A quantum dot of 19 unit cubes in three layers

Layer 1:
· A · · ·
· B C · ·
D E F · ·

Layer 2:
· · · · ·
· G H I J
· K L M ·

Layer 3:
· · · · ·
· N O P ·
· Q R S ·

Layers are stacked along z, with x to the right and y up the page. Bound the lowest eigenvalue λ of the continuum −∇² in the union of A to S, with ψ = 0 on its surface. How much does λ rise when one cube is removed?

Bounds, including those on each rise, are rounded outwards (lower ones down, upper ones up). Gaps and rises come from the printed bounds.

Enlarging the dot lowers λ, so the enclosing 5×3×3 box gives λ ≥ π²(1/25 + 1/9 + 1/9) ≥ 2.588. The ball of the same volume 19, with a radius just under 1.6554, lies lower too (Faber–Krahn), so λ ≥ π²/1.6554² ≥ 3.601. Along a wall-to-wall chord of length ℓ, the kinetic energy is at least π²/ℓ² per unit probability. Summed over the axis-parallel chords through a point, 1/ℓ² is 1/9 + 1/9 + 1/9 = 1/3 in E; 1/16 + 1/9 + 1/4 = 61/144 in G and H; 1/9 + 1/9 + 1/4 = 17/36 in B, F, K, L, N, O, Q and R; 1/16 + 1/4 + 1/4 = 9/16 in I; 1/9 + 1/4 + 1/4 = 11/18 in C, M, P and S; 1/16 + 1 + 1 = 33/16 in J; and no less in A and D. So λ ≥ π²/3 ≥ 3.289.

A plane section, which costs at least its own lowest level (certified separately), can replace two of the chords. Each cube then pays for its section and for the chord normal to it.

normal | sections and their lower bounds | a cheapest cube | λ ≥
x | ABEGKNQ 3.47; CFHLOR 3.56; IMPS 4.93; D, J 19.73 | G: 3.47 + π²/16 | 4.08
y | DEFKLMQRS 2.68; BCGHIJNOP 2.69; A 19.73 | E: 2.68 + π²/9 | 3.77
z | GHIJKLM 3.49; NOPQRS 3.56; ABCDEF 4.47 | G: 3.49 + π²/9 | 4.58

The inscribed 2×2×3 box BCEFGHKLNOQR gives λ ≤ 11π²/18 ≤ 6.032. A better trial state mixes the normalized ground states of two boxes, each extended by zero: u₁ on BCEFGHKLNOQR (2×2×3, level 6.032) and u₂ on GHIKLMNOPQRS (3×2×2, level 6.032). Where they overlap, (∫uᵢuⱼ, ∫∇uᵢ·∇uⱼ) is (0.656, 3.06) for u₁u₂. These are rounded to the safe side, and ψ = u₁ + u₂ has ∫ψ² ≥ 3.312 and ∫|∇ψ|² ≤ 18.184, so λ ≤ 5.491.

Hersch's method gives each shared face its own number p, and adds p∫ψ² over that face to the energy on one side and −p∫ψ² on the other, which changes nothing in total. Each cube then separates into intervals with these Robin coefficients at their ends (∞ at walls), and λ is at least the lowest cube's level. The table gives each interval's two coefficients and its ground state, with rounded constants and coordinates measured within the cube, and adds up the exact levels, each rounded down.

cube | x ends: ground state | y | z | level ≥
A | (∞, ∞): sin(πx) | (−3.83, ∞): sinh(3.83(1−y)) | (∞, ∞): sin(πz) | 9.86 − 14.65 + 9.86 = 5.07
B | (∞, −0.14): sin(1.48x) | (−0.15, 3.83): sin(1.15(1−y) + 0.29) | (∞, −0.43): sin(1.24z) | 2.17 + 1.32 + 1.52 = 5.01
C | (0.14, ∞): sin(1.66(1−x)) | (0.07, ∞): sin(1.61(1−y)) | (∞, −1.1): sinh(0.553z) | 2.73 + 2.60 − 0.31 = 5.02
D | (∞, −3.83): sinh(3.83x) | (∞, ∞): sin(πy) | (∞, ∞): sin(πz) | −14.65 + 9.86 + 9.86 = 5.07
E | (3.83, −0.38): sin(0.947x + 0.24) | (∞, 0.15): sin(1.66y) | (∞, −0.49): sin(1.18z) | 0.89 + 2.75 + 1.38 = 5.02
F | (0.38, ∞): sin(1.78(1−x)) | (∞, −0.07): sin(1.52y) | (∞, −1.15): sinh(0.681z) | 3.17 + 2.32 − 0.47 = 5.02
G | (∞, −0.38): sin(1.28x) | (0.01, ∞): sin(1.58(1−y)) | (0.43, 0.54): cos(0.946z − 0.43) | 1.64 + 2.48 + 0.89 = 5.01
H | (0.38, 1.16): cos(1.13x − 0.33) | (0.01, ∞): sin(1.58(1−y)) | (1.1, 0.42): cos(1.13z − 0.77) | 1.26 + 2.48 + 1.27 = 5.01
I | (−1.16, 3.83): sinh(0.982(1−x) + 0.26) | (0.1, ∞): sin(1.63(1−y)) | (∞, 0.48): sin(1.83z) | −0.97 + 2.66 + 3.34 = 5.03
J | (−3.83, ∞): sinh(3.83(1−x)) | (∞, ∞): sin(πy) | (∞, ∞): sin(πz) | −14.65 + 9.86 + 9.86 = 5.07
K | (∞, −0.38): sin(1.28x) | (∞, −0.01): sin(1.56y) | (0.49, 0.53): cos(0.969z − 0.47) | 1.64 + 2.44 + 0.93 = 5.01
L | (0.38, 1.14): cos(1.12x − 0.33) | (∞, −0.01): sin(1.56y) | (1.15, 0.44): cos(1.15z − 0.79) | 1.25 + 2.44 + 1.32 = 5.01
M | (−1.14, ∞): sinh(0.657(1−x)) | (∞, −0.1): sin(1.50y) | (∞, 0.4): sin(1.79z) | −0.44 + 2.26 + 3.20 = 5.02
N | (∞, −0.52): sin(1.14x) | (0, ∞): cos(πy/2) | (−0.54, ∞): sin(1.12(1−z)) | 1.30 + 2.46 + 1.25 = 5.01
O | (0.52, 0.6): cos(1.01x − 0.48) | (0, ∞): cos(πy/2) | (−0.42, ∞): sin(1.25(1−z)) | 1.02 + 2.46 + 1.55 = 5.03
P | (−0.6, ∞): sin(1.05(1−x)) | (0.03, ∞): sin(1.59(1−y)) | (−0.48, ∞): sin(1.19(1−z)) | 1.10 + 2.52 + 1.40 = 5.02
Q | (∞, −0.53): sin(1.13x) | (∞, 0): sin(πy/2) | (−0.53, ∞): sin(1.13(1−z)) | 1.28 + 2.46 + 1.28 = 5.02
R | (0.53, 0.63): cos(1.03x − 0.48) | (∞, 0): sin(πy/2) | (−0.44, ∞): sin(1.23(1−z)) | 1.05 + 2.46 + 1.50 = 5.01
S | (−0.63, ∞): sin(1.02(1−x)) | (∞, −0.03): sin(1.55y) | (−0.4, ∞): sin(1.26(1−z)) | 1.03 + 2.40 + 1.59 = 5.02

Hence λ ≥ 5.01, set by B, G, H, K, L, N and R, which beats the planes' 4.58. Subdividing tightens this. Each row below uses the optimal p on its grid for the lower bound, and Rayleigh–Ritz with piecewise triquadratic functions for the upper one. Graded parts grow as 1:3:5 from both ends.

parts per side | numbers p | functions | lower | upper | gap/upper | time
1 | 31 | 69 | 5.03 | 5.23 | 3.8% | 10 ms
2 equal | 352 | 843 | 5.092 | 5.181 | 1.7% | 50 ms
4 equal | 3232 | 8151 | 5.130 | 5.172 | 0.81% | 1.2 s
4 graded | 3232 | 8151 | 5.139 | 5.170 | 0.60% | 1.5 s
6 graded | 11376 | 29219 | 5.152 | 5.168 | 0.31% | 16 s

Removing a cube can only raise λ. The same method encloses the new level, here for seven of the cubes, favouring the well-occupied ones, beside the (uncertified) probability that each held before. Rises are measured from [5.152, 5.168].

removed | probability | lower | upper | rise
F | 3.0% | 5.732 | 5.772 | 10% to 13%
G | 8.9% | 6.498 | 6.596 | 25% to 29%
H | 18% | 8.91 | 9.17 | 72% to 78%
I, which cuts off J | 3.2% | 5.714 | 5.756 | 10% to 12%
K | 8.8% | 6.494 | 6.593 | 25% to 28%
L | 18% | 8.86 | 9.13 | 71% to 78%
R | 8.6% | 6.44 | 6.56 | 24% to 28%